An expectation value from energy bounds for a Morse-like well

(a) A particle on the line has H = −d²/dx² + V with V = e^(−4x) − 2e^(−x) (ħ²/2m = 1). E₀ is its lowest energy. Enclose ⟨e^(−x)⟩₀, the average in the eigenstate of energy E₀.
(b) As in (a), with V = e^(−4x) − 4e^(−x).

Bounds are rounded outwards (lower ones down, upper ones up). Gaps and percentages come from the rounded numbers as printed.

(a) Put y = e^(−x) > 0, so that y′ = −y and V = y⁴ − 2y.

If H + λO ≥ e, then E₀ + λ⟨O⟩₀ ≥ e. With an upper bound on E₀, each sign of λ bounds ⟨O⟩₀ from one side. Here O = y. Take ψ = (1 + 7y/3)φ with φ = y^(1/3) e^(−7y/3), so that ψ′/φ = 49y²/9 − 7y/9 − 1/3. Averaging over the normalized φ², ⟨yⁿ⁺¹⟩/⟨yⁿ⟩ = (3n + 2)/14, so ⟨y⟩ = 1/7, ⟨y²⟩ = 5/98, ⟨y³⟩ = 10/343, ⟨y⁴⟩ = 55/2401, ⟨y⁵⟩ = 55/2401 and ⟨y⁶⟩ = 935/33614. Then
  norm = ⟨49y²/9 + 14y/3 + 1⟩ = 5/18 + 2/3 + 1 = 35/18
  kinetic = ⟨2401y⁴/81 − 686y³/81 − 245y²/81 + 14y/27 + 1/9⟩ = 55/81 − 20/81 − 25/162 + 2/27 + 1/9 = 25/54
  potential = ⟨49y⁶/9 + 14y⁵/3 + y⁴ − 98y³/9 − 28y²/3 − 2y⟩ = 935/6174 + 110/1029 + 55/2401 − 20/63 − 10/21 − 2/7 = −34493/43218
and E₀ ≤ (25/54 − 34493/43218)/(35/18) < −0.1723. That decimal is used below.

For real W(x), integrating ‖ψ′ + Wψ‖² by parts gives H = A†A + U, with A = d/dx + W and U = V + W′ − W². As A†A ≥ 0, H ≥ inf U, and a number lies under U if the difference can be written with no negative term.

With λ = 1/2, V becomes y⁴ − 3y/2. For W = −3y²/5 − 19y/20 + 1/4,
  W′ = 6y²/5 + 19y/20 and W² = 9y⁴/25 + 57y³/50 + 241y²/400 − 19y/40 + 1/16
  U = 16y⁴/25 − 57y³/50 + 239y²/400 − 3y/40 − 1/16
  U + 1/15 = (16/25)(y² − 57y/64 + 1/16)² + (63/6400)(y − 4/21)² + 11/8400 ≥ 0
so H + (1/2)O ≥ −1/15 > −0.067. Hence ⟨O⟩₀ ≥ (−1/15 + 0.1723)/(1/2) = 3169/15000 > 0.211.

With λ = −1/2, V becomes y⁴ − 5y/2. For W = −18y²/25 − 24y/25 + 14/25,
  W′ = 36y²/25 + 24y/25 and W² = 324y⁴/625 + 864y³/625 + 72y²/625 − 672y/625 + 196/625
  U = 301y⁴/625 − 864y³/625 + 828y²/625 − 581y/1250 − 196/625
  U + 147/400 = (301/625)(y² − 432y/301 + 1/3)² + (9/875)(y − 7/36)² + 23y²/16125 ≥ 0
so H − (1/2)O ≥ −147/400 > −0.368. Hence ⟨O⟩₀ ≤ (−147/400 + 0.1723)/(−1/2) = 244/625 < 0.391.

So 0.211 ≤ ⟨e^(−x)⟩₀ ≤ 0.391, a gap of 61% of the observable's standard deviation (0.293). Numerically (uncertified) ⟨e^(−x)⟩₀ ≈ 0.2977. On the same scale the lower bound misses it by 30%, and the upper by 32%.

(b) Put y = e^(−x) > 0, so that y′ = −y and V = y⁴ − 4y.

Take ψ = φ = y^(3/2) e^(−5y/2), so that ψ′/φ = 5y/2 − 3/2. Averaging over the normalized φ², ⟨yⁿ⁺¹⟩/⟨yⁿ⟩ = (n + 3)/5, so ⟨y⟩ = 3/5, ⟨y²⟩ = 12/25 and ⟨y⁴⟩ = 72/125. Then
  kinetic = ⟨25y²/4 − 15y/2 + 9/4⟩ = 3 − 9/2 + 9/4 = 3/4
  potential = ⟨y⁴ − 4y⟩ = 72/125 − 12/5 = −228/125
and E₀ ≤ 3/4 − 228/125 = −537/500 = −1.074. That decimal is used below.

With λ = 1, V becomes y⁴ − 3y. For W = −7y²/10 − 51y/50 + 18/25,
  W′ = 7y²/5 + 51y/50 and W² = 49y⁴/100 + 357y³/250 + 81y²/2500 − 918y/625 + 324/625
  U = 51y⁴/100 − 357y³/250 + 3419y²/2500 − 639y/1250 − 324/625
  U + 73/125 = (y − 1/3)²[(51/100)(y − 16/15)² + 2/375] + y/11250 + 1/1875 ≥ 0
so H + O ≥ −73/125 = −0.584. Hence ⟨O⟩₀ ≥ (−73/125 + 1.074) = 49/100 = 0.49.

With λ = −1, V becomes y⁴ − 5y. For W = −3y²/4 − 11y/10 + 5/4,
  W′ = 3y²/2 + 11y/10 and W² = 9y⁴/16 + 33y³/20 − 133y²/200 − 11y/4 + 25/16
  U = 7y⁴/16 − 33y³/20 + 433y²/200 − 23y/20 − 25/16
  U + 89/50 = (y − 7/5)²[(7/16)(y − 17/35)² + 37/7000] + (9/1000)(y − 11/15)² ≥ 0
so H − O ≥ −89/50 = −1.78. Hence ⟨O⟩₀ ≤ (−89/50 + 1.074)/(−1) = 353/500 = 0.706.

So 0.490 ≤ ⟨e^(−x)⟩₀ ≤ 0.706, a gap of 59% of the observable's standard deviation (0.365). Numerically (uncertified) ⟨e^(−x)⟩₀ ≈ 0.5984. On the same scale the lower bound misses it by 30%, and the upper by 29%.